Tangent bounds for a 3D quantum dot with 3 spin-polarized electrons at coupling 1/4

In the 3D continuum and in oscillator units, 3 spin-polarized electrons have H = Σ (pᵢ² + rᵢ²)/2 + Σ 1/(4rᵢⱼ), with three pairs. Bound the lowest energy E.

Final and intermediate bounds are rounded outwards (lower ones down, upper ones up), with their coefficients rounded in the safe direction. Gaps come from the printed bounds.

1. No repulsion. The shells hold 1, 2, with two quanta in all, so E ≥ 2 + 9/2 = 6.5.

2. One tangent. 1/r is convex in r², so 1/r ≥ 3/(2d) − r²/(2d³) for any d > 0, which leaves a solvable oscillator. The sum of rᵢⱼ² is the particle number times the sum of squared distances from the centre of mass, so only the relative modes soften, to a frequency Ω. Here Ω² = 1 − 0.75/d³ and the constant is 1.125/d. Filling shells, the relative modes give at least 5Ω. At and near the optimized d:
d = 2: Ω = √(1 − 0.75/2³) ≥ 0.9519 and E ≥ 3/2 + 5·0.9519 + 1.125/2 = 6.822
d = 2.3: Ω = √(1 − 0.75/2.3³) ≥ 0.9686 and E ≥ 3/2 + 5·0.9686 + 1.125/2.3 ≥ 6.8321
d = 2.8: Ω = √(1 − 0.75/2.8³) ≥ 0.9827 and E ≥ 3/2 + 5·0.9827 + 1.125/2.8 ≥ 6.8152

3. A determinant. Fill the unit oscillator's orbitals, labelled by Cartesian quanta: (0,0,0) (1,0,0) (0,1,0) for all spins parallel. The pair distribution follows from the form factors ⟨a|e^(ik·r)|b⟩, quoted without e^(−x/2), where x = k²/2. Each mode contributes the Laguerre polynomial Lₙ(y) on the diagonal, and the squared modulus (m!/n!)y^(n−m)[Lₘ^(n−m)(y)]² between m < n quanta, with y half the square of that component of k. The squared form factors between different orbitals average to x/3 for (0,0,0)(1,0,0), (0,0,0)(0,1,0); x²/15 for (1,0,0)(0,1,0).
Averaged over directions, the square of the diagonal form factors' sum is 9 − 4x + 8x²/15.
Exchange removes the sum of all squared moduli, 3 + 8x²/15.
Halving the rest, Σ⟨e^(ik·rᵢⱼ)⟩ = (3 − 2x)e^(−x). By Fourier transformation, xʲe^(−x) adds to ⟨rˢ⟩ the Gaussian's value times (−s/2)(1 − s/2)…(j − 1 − s/2).
In Σ⟨1/rᵢⱼ⟩ the powers of x count as 1, 1/2 times √(2/π), which gives (3 − 1)·√(2/π) ≤ 1.5958.
No particle can lose a quantum, so the centre of mass is in its ground state, and the relative motion has the oscillator energy 2 + 3 = 5, half of it kinetic.

4. The upper bound. Stretching only the relative coordinates by t gives ⟨H⟩ ≤ 3/2 + 5/(2t²) + 5t²/2 + 0.39895/t. At t = 1.02, E ≤ 6.8951.

Result: 6.8321 ≤ E ≤ 6.8951. The gap is 15.9% of the trial energy's rise above step 1, 0.3951. The trial state's pairs have an rms distance of 1.02·√(3·5/3) ≈ 2.28 and a mean 1/r of 0.522, where step 2's tangent at d = 2.3 credits them with 0.439.

The single tangent and the same determinant at other couplings, with gaps relative to the upper bound's rise above 13/2:
Coupling 0.05: 6.56696 ≤ 3/2 + 5·√(1 − 0.15/2.24³) + 0.225/2.24 ≤ E ≤ 3/2 + (5/2)(1.004² + 1/1.004²) + 0.07979/1.004 ≤ 6.57964, a gap of 15.9%
Coupling 0.15: 6.70024 ≤ 3/2 + 5·√(1 − 0.45/2.26³) + 0.675/2.26 ≤ E ≤ 3/2 + (5/2)(1.01² + 1/1.01²) + 0.23937/1.01 ≤ 6.73800, a gap of 15.9%
Coupling 0.375: 6.9969 ≤ 3/2 + 5·√(1 − 1.125/2.3³) + 1.6875/2.3 ≤ E ≤ 3/2 + (5/2)(1.03² + 1/1.03²) + 0.598425/1.03 ≤ 7.0898, a gap of 15.8%
Coupling 0.625: 7.3216 ≤ 3/2 + 5·√(1 − 1.875/2.33³) + 2.8125/2.33 ≤ E ≤ 3/2 + (5/2)(1.05² + 1/1.05²) + 0.997375/1.05 ≤ 7.4738, a gap of 15.6%
Coupling 1.25: 8.1120 ≤ 3/2 + 5·√(1 − 3.75/2.4³) + 5.625/2.4 ≤ E ≤ 3/2 + (5/2)(1.1² + 1/1.1²) + 1.99475/1.1 ≤ 8.4046, a gap of 15.4%

Second case. 3 spin-polarized electrons have H = Σ (pᵢ² + rᵢ²)/2 + Σ 2/rᵢⱼ, with three pairs.

1. No repulsion. As in the last case.

2. One tangent. Here Ω² = 1 − 6/d³ and the constant is 9/d. Filling shells, the relative modes give at least 5Ω. At and near the optimized d:
d = 2.3: Ω = √(1 − 6/2.3³) ≥ 0.7119 and E ≥ 3/2 + 5·0.7119 + 9/2.3 ≥ 8.972
d = 2.5: Ω = √(1 − 6/2.5³) ≥ 0.7848 and E ≥ 3/2 + 5·0.7848 + 9/2.5 = 9.024
d = 3.1: Ω = √(1 − 6/3.1³) ≥ 0.8936 and E ≥ 3/2 + 5·0.8936 + 9/3.1 ≥ 8.871

3. A determinant. As in the last case.

4. The upper bound. Stretching only the relative coordinates by t gives ⟨H⟩ ≤ 3/2 + 5/(2t²) + 5t²/2 + 3.1916/t. At t = 1.15, E ≤ 9.472.

Result: 9.024 ≤ E ≤ 9.472. The gap is 15.1% of the trial energy's rise above step 1, 2.972. The trial state's pairs have an rms distance of 1.15·√(3·5/3) ≈ 2.57 and a mean 1/r of 0.463, where step 2's tangent at d = 2.5 credits them with 0.389.

The single tangent and the same determinant at other couplings, with gaps relative to the upper bound's rise above 13/2:
Coupling 0.4: 7.0296 ≤ 3/2 + 5·√(1 − 1.2/2.3³) + 1.8/2.3 ≤ E ≤ 3/2 + (5/2)(1.03² + 1/1.03²) + 0.63832/1.03 ≤ 7.1285, a gap of 15.7%
Coupling 1.2: 8.0499 ≤ 3/2 + 5·√(1 − 3.6/2.4³) + 5.4/2.4 ≤ E ≤ 3/2 + (5/2)(1.09² + 1/1.09²) + 1.91496/1.09 ≤ 8.3313, a gap of 15.4%
Coupling 3: 10.1873 ≤ 3/2 + 5·√(1 − 9/2.64³) + 13.5/2.64 ≤ E ≤ 3/2 + (5/2)(1.21² + 1/1.21²) + 4.7874/1.21 ≤ 10.8244, a gap of 14.7%
Coupling 5: 12.360 ≤ 3/2 + 5·√(1 − 15/2.9³) + 22.5/2.9 ≤ E ≤ 3/2 + (5/2)(1.33² + 1/1.33²) + 7.979/1.33 ≤ 13.335, a gap of 14.3%
Coupling 10: 17.180 ≤ 3/2 + 5·√(1 − 30/3.35³) + 45/3.35 ≤ E ≤ 3/2 + (5/2)(1.56² + 1/1.56²) + 15.958/1.56 ≤ 18.841, a gap of 13.5%